Critical couplings of the well e^(−r) − e^(−3r), from Birman–Schwinger traces

In the continuum in three dimensions, H = −∇² − g v(r) (ħ = 1, mass ½), with v(r) = e^(−r) − e^(−3r). Bound states with ℓ = 0 appear at couplings g₁ < g₂ < …. Bound the first two from the sums Tₙ = Σⱼ gⱼ⁻ⁿ, then repeat for v multiplied by e^(−r) and for v multiplied by r.

Bounds are rounded outwards (lower ones down, upper ones up). Percentages come from the printed numbers.

At zero energy the reduced radial function obeys f″ = −g v f. Starting from f(∞) = 1, it is regular when the Jost function D(g) = f(0) vanishes. In f = Σ(−g)ⁿfₙ, with f₀ = 1, each fₙ₊₁ is v fₙ integrated twice from infinity. With D = Σ(−g)ⁿdₙ:

v f₀ = e^(−r) − e^(−3r)
f₁ = e^(−r) − e^(−3r)/9
d₁ = 1 − 1/9 = 8/9 ≈ 0.8888889
v f₁ = e^(−2r) − 10e^(−4r)/9 + e^(−6r)/9
f₂ = e^(−2r)/4 − 5e^(−4r)/72 + e^(−6r)/324
d₂ = 1/4 − 5/72 + 1/324 = 119/648 ≈ 0.1836420
v f₂ = e^(−3r)/4 − 23e^(−5r)/72 + 47e^(−7r)/648 − e^(−9r)/324
f₃ = e^(−3r)/36 − 23e^(−5r)/1800 + 47e^(−7r)/31752 − e^(−9r)/26244
d₃ = 1/36 − 23/1800 + 47/31752 − 1/26244 = 132149/8037225 ≈ 0.01644212
v f₃ = e^(−4r)/36 − 73e^(−6r)/1800 + 5659e^(−8r)/396900 − 3905e^(−10r)/2571912 + e^(−12r)/26244
f₄ = e^(−4r)/576 − 73e^(−6r)/64800 + 5659e^(−8r)/25401600 − 781e^(−10r)/51438240 + e^(−12r)/3779136
d₄ = 1/576 − 73/64800 + 5659/25401600 − 781/51438240 + 1/3779136 ≈ 0.0008174305
d₅ ≈ 0.00002580484

Decimals are shown rounded, and later steps use unrounded values. D is the determinant Π(1 − g/gⱼ) of a positive kernel, so T₁ = d₁, T₂ = d₁T₁ − 2d₂, and so on by Newton's identities:

T₂ = 64/81 − 119/324 = 137/324 ≈ 0.42283951
T₃ = 274/729 − 119/729 + 132149/2679075 = 701774/2679075 ≈ 0.26194638
T₄ ≈ 0.23284123 − 0.077651082 + 0.014615216 − 0.0032697220 ≈ 0.16653564
T₅ ≈ 0.10628212

Positivity means Tₙ^(−1/n) < g₁ < Tₙ₋₁/Tₙ. By Bonferroni's inequalities, the first zero of D cut off at order n is a lower bound for odd n and an upper one for even n. A validated node count gives 1.5657457 < g₁ < 1.5657458, and brackets give each printed bound's relative error, from the middle of that interval.

n | Tₙ^(−1/n) | Tₙ₋₁/Tₙ | zero at order n
1 | 1.12 (28%) | none | 1.12 (28%)
2 | 1.537 (1.8%) | 2.11 (35%) | 1.78 (14%)
3 | 1.5628 (0.19%) | 1.615 (3.1%) | 1.555 (0.69%)
4 | 1.56539 (0.023%) | 1.5730 (0.46%) | 1.56631 (0.036%)
5 | 1.565697 (0.0031%) | 1.5670 (0.080%) | 1.565726 (0.0013%)

Four traces also define a 2×2 Ritz problem, (T₁ − gT₂)(T₃ − gT₄) = (T₂ − gT₃)², or g² − 20.68347g + 29.99431 = 0. Its roots G₁ ≈ 1.569211 and G₂ ≈ 19.114 give g₁ ≤ 1.5693, 2.0 times closer than T₃/T₄, and g₂ ≤ 19.2. Taking G₂⁻⁴ ≈ 7.49×10⁻⁶ out of T₄ raises that trace's bound from 1.565392 to g₁ ≥ 1.565409, which removes 4.8% of its error. Taking G₁⁻² ≈ 0.406104 out of T₂ gives g₂ ≥ 7.73, which is 15% below the node count's g₂ ≈ 9.0899.

For v multiplied by e^(−r):
v f₀ = e^(−2r) − e^(−4r)
f₁ = e^(−2r)/4 − e^(−4r)/16
d₁ = 1/4 − 1/16 = 3/16 = 0.1875
v f₁ = e^(−4r)/4 − 5e^(−6r)/16 + e^(−8r)/16
f₂ = e^(−4r)/64 − 5e^(−6r)/576 + e^(−8r)/1024
d₂ = 1/64 − 5/576 + 1/1024 = 73/9216 ≈ 0.007921007
v f₂ = e^(−6r)/64 − 7e^(−8r)/288 + 89e^(−10r)/9216 − e^(−12r)/1024
f₃ = e^(−6r)/2304 − 7e^(−8r)/18432 + 89e^(−10r)/921600 − e^(−12r)/147456
d₃ = 1/2304 − 7/18432 + 89/921600 − 1/147456 = 59/409600 ≈ 0.0001440430
d₄ ≈ 1.450798×10⁻⁶
T₂ = 9/256 − 73/4608 = 89/4608 ≈ 0.01931424
T₃ = 89/24576 − 73/49152 + 177/409600 = 263/102400 ≈ 0.002568359
T₄ = 789/1638400 − 6497/42467328 + 177/6553600 − 603793/104044953600 ≈ 0.0003497840
Then g² − 100.2788g + 681.0998 = 0, so 7.3123 ≤ g₁ ≤ 7.328 and, from T₂, 38.0 ≤ g₂ ≤ 93.0.

For v multiplied by r:
v f₀ = r e^(−r) − r e^(−3r)
f₁ = (2 + r)e^(−r) − (2/27 + r/9)e^(−3r)
d₁ = 2 − 2/27 = 52/27 ≈ 1.925926
v f₁ = (2r + r²)e^(−2r) − (56r/27 + 10r²/9)e^(−4r) + (2r/27 + r²/9)e^(−6r)
f₂ = (7/8 + r + r²/4)e^(−2r) − (157/1728 + 43r/216 + 5r²/72)e^(−4r) + (7/5832 + r/243 + r²/324)e^(−6r)
d₂ = 7/8 − 157/1728 + 7/5832 = 36641/46656 ≈ 0.7853438
d₃ ≈ 0.1353019, d₄ ≈ 0.01279439
T₂ = 2704/729 − 36641/23328 = 5543/2592 ≈ 2.138503
T₃ = 72059/17496 − 476333/314928 + 181276037220839/446596444350000 ≈ 3.011990
T₄ ≈ 5.800870 − 1.679460 + 0.2605814 − 0.05117754 ≈ 4.330814
Then g² − 10.03137g + 6.482820 = 0, so 0.693203 ≤ g₁ ≤ 0.6944 and, from T₂, 3.94 ≤ g₂ ≤ 9.34.

In these two cases node counts give g₁ ≈ 7.3136 and 0.693291, and g₂ ≈ 44.609 and 4.5830, so g₂/g₁ goes from 5.81 to 6.10 and 6.61. Bargmann's 1/T₁ now falls short of g₁ by 27% and 25%, and T₂^(−1/2) by 1.6% and 1.4%.